Two strictly correlated electrons in a harmonic dot

In the continuous plane, two electrons have the angle-averaged density ρ of oscillator orbitals of unit length. By radial nodes and angular momentum, the occupations are 1 in (0, 0) and 1 in (1, 0). Pairs at distance d repel with w = exp(−d/2)/d. V is the least mean repulsion of any plan, a joint distribution of the two positions with density ρ.

Bounds on the repulsion are rounded outwards (lower ones down, upper ones up). Gaps come from the printed numbers.

The distance is at most r₁ + r₂, with equality on opposite sides of the centre. Its mean is therefore at most ∫rρ ≈ 1·0.8862 + 1·1.551 ≈ 2.437, and as w is falling and convex, V ≥ w(∫rρ) ≥ 0.121. Convexity also makes it best to match small radii with large ones, since swapping partners brings two distances closer together whenever one pair has both larger radii. With N(r) the mean number within r, the optimal plan has N(r₁) = t and N(r₂) = 2 − t, for t uniform in (0, 1). The two radii meet at r = 1.15.

To bound its energy, cut t into K equal slices. Since w is convex, a pair's mean repulsion in a slice is at least w at its mean distance (Jensen), and at most the chord of w there, drawn across all distances that the positions' ranges allow (w at the least, if they are unbounded). For K = 5, with the chords from unrounded radii:
t | inner radius | outer radius | mean distance | repulsion ≥ | ≤
0 to 0.2 | 0 to 0.334 | 2.20 to ∞ | 0.21769 + 2.4984 | 0.0946 | 0.1511
0.2 to 0.4 | 0.334 to 0.505 | 1.91 to 2.20 | 0.4214 + 2.046 | 0.1180 | 0.1212
0.4 to 0.6 | 0.505 to 0.675 | 1.67 to 1.91 | 0.58864 + 1.7883 | 0.1281 | 0.1310
0.6 to 0.8 | 0.675 to 0.878 | 1.43 to 1.67 | 0.77197 + 1.5528 | 0.1345 | 0.1381
0.8 to 1 | 0.878 to 1.15 | 1.15 to 1.43 | 1.01 + 1.29 | 0.1376 | 0.1433

Averaging over the slices, with the last upper bound standing for V in gap/V:
K | V ≥ | V ≤ | gap/V | time
1 | 0.121 | 0.491 | 301% | 0.01 s
2 | 0.122 | 0.196 | 60% | 0.01 s
5 | 0.12256 | 0.13694 | 12% | 0.02 s
20 | 0.12281 | 0.12437 | 1.3% | 0.05 s
100 | 0.122859 | 0.123008 | 0.12% | 0.3 s
500 | 0.1228647 | 0.1228821 | 0.014% | 1 s

The dual certificate is the Kantorovich potential u, with u′(r) = w′(r + f), where f is the partner's radius, and u(∞) = 0. Then u(r₁) + u(r₂) − w(d) is greatest on the plan, where it equals 0.384, so V = ∫ρu − 0.384. Uncertified values:
r | N(r) | f | w(r + f) | u(r) | u(f)
0.071 | 0.010 | 3.00 | 0.070 | 0.381 | 0.073
0.16 | 0.050 | 2.63 | 0.089 | 0.375 | 0.098
0.29 | 0.155 | 2.29 | 0.107 | 0.364 | 0.127
0.42 | 0.297 | 2.05 | 0.118 | 0.351 | 0.152
0.55 | 0.454 | 1.842 | 0.126 | 0.336 | 0.175
0.67 | 0.595 | 1.678 | 0.132 | 0.322 | 0.194
0.82 | 0.748 | 1.495 | 0.136 | 0.303 | 0.217
1 | 0.896 | 1.30 | 0.138 | 0.280 | 0.242
1.2 | 1.035 | 1.10 | 0.138 | 0.255 | 0.268
1.6 | 1.339 | 0.732 | 0.134 | 0.204 | 0.315
1.9 | 1.593 | 0.511 | 0.124 | 0.168 | 0.341
2.3 | 1.849 | 0.286 | 0.106 | 0.126 | 0.364